Three-photon Rabi model with a Kerr term: can a converged truncation be trusted?

A doublet (σz = ±1, σ₊ = σ₋† = |↑⟩⟨↓|) couples to an untruncated oscillator a. In units of a's quantum,
H = a†a + 1.5σz + 0.015a†²a² + 0.1(a³ + a†³)(σ₊ + σ₋).
Among the states that H connects to |2,↓⟩ (two quanta), the lowest level seems to settle when a few are kept. Is that plateau the sector's ground energy?

Bounds are rounded outwards (lower ones down, upper ones up). Gaps and percentages come from the printed numbers, and the percentage for the plateau is rounded up.

a³σ₊ annihilates |2,↓⟩, and a†³σ₊ and a†³σ₋ alternately generate |2,↓⟩, |5,↑⟩, |8,↓⟩, |11,↑⟩, |14,↓⟩, …. In this chain d(n) = ⟨n|H|n⟩ and β(n) = ⟨n−1|H|n⟩², counting sites from 0.
|6j+2,↓⟩: d(2j) = (6j+2) − 1.5 + 0.015(6j+2)(6j+1) = 0.54j² + 6.27j + 0.53, β(2j) = 0.01(6j+2)(6j+1)(6j).
|6j+5,↑⟩: d(2j+1) = (6j+5) + 1.5 + 0.015(6j+5)(6j+4) = 0.54j² + 6.81j + 6.8, β(2j+1) = 0.01(6j+5)(6j+4)(6j+3).
Thus d = 0.53, 6.8, 7.34, 14.15, 15.23, 22.58, 24.2, 32.09, … and β = 0, 0.6, 3.36, 9.9, 21.84, 40.8, 68.4, 106.26, ….

Cut after sites 1, 2, 3, 4, 6 and 8, the chain gives the upper bounds 0.43572377, 0.42806017, 0.42708814, 0.42695419, 0.42692817 and 0.42692721.

Further along, a flat wave of alternating sign has about this energy:
n | (d(n) + d(n+1))/2 | β(n+1) | β(n+2) | mean d minus both √β
2 | 10.745 | 9.9 | 21.84 | 2.93
4 | 18.905 | 40.8 | 68.4 | 4.25
10 | 49.865 | 392.7 | 506.16 | 7.55
20 | 123.065 | 2620.8 | 3006.96 | 17.0
40 | 350.465 | 19065 | 20482.56 | 69.3
100 | 1680.665 | 280941.6 | 289341.36 | 613
200 | 6057.665 | 2203482.6 | 2236479.36 | 3078
400 | 22911.665 | 17453364.6 | 17584155.36 | 14541

For any weight q > 0, a link can lower the energy by at most qψ(n)² + (β/q)ψ(n−1)², by a completed square. So H ≥ diag R, with R(n) = d(n) − q(n) − β(n+1)/q(n+1) and q(0) = 0. The weights q(2j) = 0.0125(6j+2)(6j+1) and q(2j+1) = 0.0125(6j+5)(6j+4) give, for n ≥ 1,
R(2j) = 0.54j² + 6.27j + 0.53 − 0.0125(6j+2)(6j+1) − 0.8(6j+3) = 0.09j² + 1.245j − 1.895,
R(2j+1) = 0.54j² + 6.81j + 6.8 − 0.0125(6j+5)(6j+4) − 0.8(6j+6) = 0.09j² + 1.335j + 1.75.
So the lowest energy is E ≥ R(0) = −1.87.

Now keep up to 9 sites exact. Beyond site 8, R(n) ≥ R(10) = 6.58 ≥ x = 0.42691, so there the pivots of H − x, eliminated inwards by p(n) = d(n) − x − β(n+1)/p(n+1), are at least q(n). From q(9) = 10.15, rounding down:
p(8): 33.82309 − 219.24/10.15 → 12.22309
p(7): 31.66309 − 156/12.22309 → 18.90035
p(6): 23.77309 − 106.26/18.90035 → 18.15097
p(5): 22.15309 − 68.4/18.15097 → 18.38469
p(4): 14.80309 − 40.8/18.38469 → 12.58385
p(3): 13.72309 − 21.84/12.58385 → 11.98753
p(2): 6.91309 − 9.9/11.98753 → 6.08723
p(1): 6.37309 − 3.36/6.08723 → 5.82111
p(0): 0.10309 − 0.6/5.82111 → 0.00001
All are positive, so E ≥ 0.42691. Each row below is a separate certificate, whose pivots keep more digits than the worked ones. With S = d(0) − E ≈ 0.103:
last site kept | lower (pivots) | upper (chain cut there) | gap/S | time
1 | −0.56 (tail) | 0.44 | 9.7 | 5 ms
2 | −0.38 | 0.43 | 7.9 | 5 ms
3 | 0.4234 | 0.4271 | 0.036 | 5 ms
5 | 0.426863 | 0.426933 | 6.8e-4 | 6 ms
6 | 0.426908 | 0.426929 | 2.0e-4 | 6 ms
8 | 0.42692663 | 0.42692721 | 5.6e-6 | 7 ms
(tail): set by the least R further out.

So the plateau is the lowest level, to within 0.0006% of S. The last trial state peaks on site 0, |2,↓⟩, with ⟨a†a⟩ ≈ 2.06 and ⟨σz⟩ ≈ −0.965 (uncertified). The first bound is short by 2230% of S.